Blume–Capel model on the two-sublattice honeycomb lattice, with J₁, J₂, h and D

The infinite two-sublattice honeycomb lattice consists of the integer points (x, y) with x − y ≡ 1 (type A) or 2 (type B) mod 3, with metric R² = x² + xy + y². Each site has a spin S = 0 or ±1, and H = Σ J SᵢSⱼ + Σ D Sᵢ² − Σ h Sᵢ, counting each pair once, with couplings labelled by symmetry class.

class | R² | example | pairs per site
1 | 1 | (1,0) to (0,1), A–B | 3/2
2 | 3 | (1,0) to (0,2), A–A | 3/2

Bound the ground-state energy per site, E₀, for (J₁, J₂, h, D) = (3, 2, 12, 1), (3, 1, 1, 1), (4, 2, 1, 3) and (3, 2, 7, 1).

With spatial averages M = ⟨S⟩, Q = ⟨S²⟩ and C = ⟨SᵢSⱼ⟩, the energy per site is E = (3/2)J₁C₁ + (3/2)J₂C₂ − (1/2)hM_A − (1/2)hM_B + (1/2)DQ_A + (1/2)DQ_B. An inequality that holds in every state of a small cluster can be averaged over all the cluster's symmetry images. That makes it a linear constraint on these moments in any configuration, periodic or not. Below, a, b, c, … are the values on a cluster's sites, in order, and brackets give the classes of their pairs. Each step adds a constraint that the last optimum violates, and minimizes E again. The steps were picked from a wider search, with the final certificate known.

For (3, 2, 12, 1), E = −6M_A − 6M_B + (1/2)Q_A + (1/2)Q_B + (9/2)C₁ + 3C₂. Term by term, E ≥ −39/2 at the moments (M_A, M_B, Q_A, Q_B, C₁, C₂) = (1, 1, 0, 0, −1, −1).
On the site a (0,1) [type B], the integer N = a has ⟨N⟩ = M_B and ⟨N²⟩ = Q_B, so N(N−1) ≥ 0 gives L₁ = −M_B + Q_B ≥ 0. It was −1 at the last optimum; now linear programming gives E ≥ −19 at (1, 1, 0, 1, −1, −1).
On (1,0) [type A], (a)(a−1) ≥ 0 gives L₂ = −M_A + Q_A ≥ 0. It was −1; now E ≥ −37/2 at (1, 1, 1, 1, −1, −1).
On (1,0), (0,1) [types AB; in class 1], (a+2b−1)(a+2b−2) ≥ 0 gives L₃ = 2 − 3M_A − 6M_B + Q_A + 4Q_B + 4C₁ ≥ 0. It was −6; now E ≥ −25/2 at (1, 0, 1, 1, −1, −1).
On (1,0), (0,2) [types AA; in class 2], (a+b)(a+b−1) ≥ 0 gives L₄ = −M_A + Q_A + C₂ ≥ 0. It was −1; now E ≥ −19/2 at (1, 0, 1, 1, −1, 0).
On the sites of L₃, (a+b)(a+b−1) ≥ 0 gives L₅ = −M_A − M_B + Q_A + Q_B + 2C₁ ≥ 0. It was −1; now E ≥ −149/16 at (0, 3/4, 1, 1, −5/8, −1).
On the sites of L₃, −a − b + ab ≥ −1 in all 3² states, so L₆ = 1 − M_A − M_B + C₁ ≥ 0. It was −3/8; now E ≥ −8 at (0, 1, 1, 1, 0, −1).
On the equilateral triangle a (1,0), b (−1,1), c (0,2) [types AAA; all pairs in class 2], (a+b+c)(a+b+c−1) ≥ 0 gives L₇ = −M_A + Q_A + 2C₂ ≥ 0. It was −1; now E ≥ −13/2 at (1, 1, 1, 1, 1, 0).
The certificate is E + 13/2 = (1/2)L₁ + (9/2)L₆ + (3/2)L₇ + (1 − M_B) + (1 − Q_A), in which no term is negative. From above, a search of periodic cells suggests S = −1 at (1,0); otherwise S = +1, with periods (3,0), (0,3) (6-site √3×√3 cell). Per cell SᵢSⱼ sums to 3 over 9 and −3 over 9 pairs, and the moments are (1/3, 1, 1, 1, 1/3, −1/3), so E₀ = −13/2.
Relative to the ordering energy (a uniformly random configuration’s energy minus this one’s), 2/3 + 13/2 = 43/6, the gap went 181%, 174%, 167%, 84%, 42%, 39%, 21%, 0, and dropping one constraint reopens it to 3.5% (L₁), 37% (L₆) or 21% (L₇). The simpler choice of S = 0 on type A and S = +1 on type B has moments (0, 1, 0, 1, 0, 0), so the certificate's nonzero term is 1 − Q_A = 1, and it lies 1 above the lower bound.

For (3, 1, 1, 1), E = −(1/2)M_A − (1/2)M_B + (1/2)Q_A + (1/2)Q_B + (9/2)C₁ + (3/2)C₂. With L₁ to L₇, E ≥ −5 at (−1, 1, 1, 1, −1, −1).
On (1,0), (0,1), (0,2) [types ABA; ab, bc in class 1; ac in 2], (2a+3b+2c)(2a+3b+2c−1) ≥ 0 gives L₈ = −4M_A − 3M_B + 8Q_A + 9Q_B + 24C₁ + 8C₂ ≥ 0. It was −14; now E ≥ −5/2 at (−1, −1, 1, 1, −1, 0).
On the sites of L₈, (a+b+c)(a+b+c+1) ≥ 0 gives L₉ = 2M_A + M_B + 2Q_A + Q_B + 4C₁ + 2C₂ ≥ 0. It was −4; now E ≥ −23/10 at (−3/5, 3/5, 1, 1, −1, 4/5).
On the sites of L₈, (a+2b+c)(a+2b+c−1) ≥ 0 gives L₁₀ = −M_A − M_B + Q_A + 2Q_B + 4C₁ + C₂ ≥ 0. It was −1/5; now E ≥ −9/4 at (−1/4, 0, 1, 1, −1, 3/4).
On the sites of L₈, ab + ac + bc ≥ −1 in all 3³ states, so L₁₁ = 1 + 2C₁ + C₂ ≥ 0. It was −1/4; now E ≥ −2 at (1, −1, 1, 1, −1, 1).
The certificate is E + 2 = (1/2)L₅ + (3/2)L₁₁ + (1/2)(1 + C₁). Take S = −1 on type A and S = +1 on type B. Per cell SᵢSⱼ sums to −3 over 3 and 3 over 3 pairs, and the moments are (−1, 1, 1, 1, −1, 1), so E₀ = −2.
Relative to the ordering energy, 2/3 + 2 = 8/3, the gap went 113%, 19%, 11%, 9.4%, 0, and dropping one constraint reopens it to 9.4% (L₁₁). Dropping just L₅ costs nothing.

For (4, 2, 1, 3), E = −(1/2)M_A − (1/2)M_B + (3/2)Q_A + (3/2)Q_B + 6C₁ + 3C₂. With L₁ to L₁₁, E ≥ −5/4 at (−1/4, 1/2, 3/4, 1/2, −1/4, −1/2).
On the centred triangle a (1,0), b (−1,1), c (0,1), d (0,2) [types AABA; ac, bc, cd in 1; ab, ad, bd in 2], N = a+b+2c+d has ⟨N⟩ = 3M_A + 2M_B and ⟨N²⟩ = 3Q_A + 4Q_B + 12C₁ + 6C₂, so N(N−1) ≥ 0 gives L₁₂ = −3M_A − 2M_B + 3Q_A + 4Q_B + 12C₁ + 6C₂ ≥ 0. It was −2; now E ≥ −2/3 at (−2/3, 1, 2/3, 1, −2/3, 1/3).
The certificate is E + 2/3 = (1/4)L₉ + (1/2)L₁₁ + (1/3)L₁₂ + (1/12)(1 − M_B) + (1/12)(1 − Q_B). Take S = 0 at (1,0); S = −1 at (2,1), (0,2); otherwise S = +1, with periods (3,0), (0,3) (6-site √3×√3 cell). Per cell SᵢSⱼ sums to −6 over 9 and 3 over 9 pairs, which matches the optimum, so E₀ = −2/3.
Relative to the ordering energy, 2 + 2/3 = 8/3, the gap went 22%, 0, and dropping one constraint reopens it to 33% (L₉), 4.2% (L₁₁) or 22% (L₁₂). For general couplings the multipliers are (3J₁ − 6J₂)/2 on L₆, (3J₁ − 6J₂ − h + D)/8 on L₉, (3J₁ − h − 3D)/4 on L₁₁, (6J₂ + h + D − 3J₁)/12 on L₁₂, (30J₂ + 5h − 15J₁ − D)/24 on (1 − M_B) and (30J₂ + 5h − 15J₁ − D)/24 on (1 − Q_B). Varying h alone, the proof holds for 3/5 ≤ h ≤ 3. Above 3 the structure is beaten by S = −1 at (1,0); S = 0 at (2,1), (0,2); otherwise S = +1, with periods (3,0), (0,3) (6-site √3×√3 cell), with moments (−1/3, 1, 1/3, 1, −1/3, 0).

For (3, 2, 7, 1), E = −(7/2)M_A − (7/2)M_B + (1/2)Q_A + (1/2)Q_B + (9/2)C₁ + 3C₂. With L₁ to L₁₂, E ≥ −53/12 at (−1/6, 1, 1, 1, −1/6, −7/12).
On the sites of L₇, ab + ac + bc ≥ −1 in all 3³ states, so L₁₃ = 1 + 3C₂ ≥ 0. It was −3/4; now E ≥ −47/12 at (−1/6, 1, 1/2, 1, −1/6, −1/3).
On the sites of L₁₂, N = a+b+c+d has ⟨N⟩ = 3M_A + M_B and ⟨N²⟩ = 3Q_A + Q_B + 6C₁ + 6C₂, so N(N−1) ≥ 0 gives L₁₄ = −3M_A − M_B + 3Q_A + Q_B + 6C₁ + 6C₂ ≥ 0. It was −1; now E ≥ −23/6 at (−1/3, 1, 1, 1, −1/3, −1/3).
The certificate is E + 23/6 = (1/6)L₁ + (5/2)L₆ + (1/3)L₁₃ + (1/3)L₁₄ + (1/2)(1 − M_B) + (1/2)(1 − Q_A). Take S = −1 at (1,0), (0,2); otherwise S = +1, with periods (3,0), (0,3) (6-site √3×√3 cell). Per cell SᵢSⱼ sums to −3 over 9 and −3 over 9 pairs, which matches the optimum, so E₀ = −23/6.
Relative to the ordering energy, 2/3 + 23/6 = 9/2, the gap went 13%, 1.9%, 0, and dropping one constraint reopens it to 0.34% (L₁), 25% (L₆), 3.7% (L₁₃) or 1.9% (L₁₄). As Q_B = 1 + L₁ − (1 − M_B), and Q_B ≤ 1 always, any configuration within ε of E₀ has 1 − 2ε ≤ Q_B ≤ 1.

The searches whose results were kept took 0.3 s.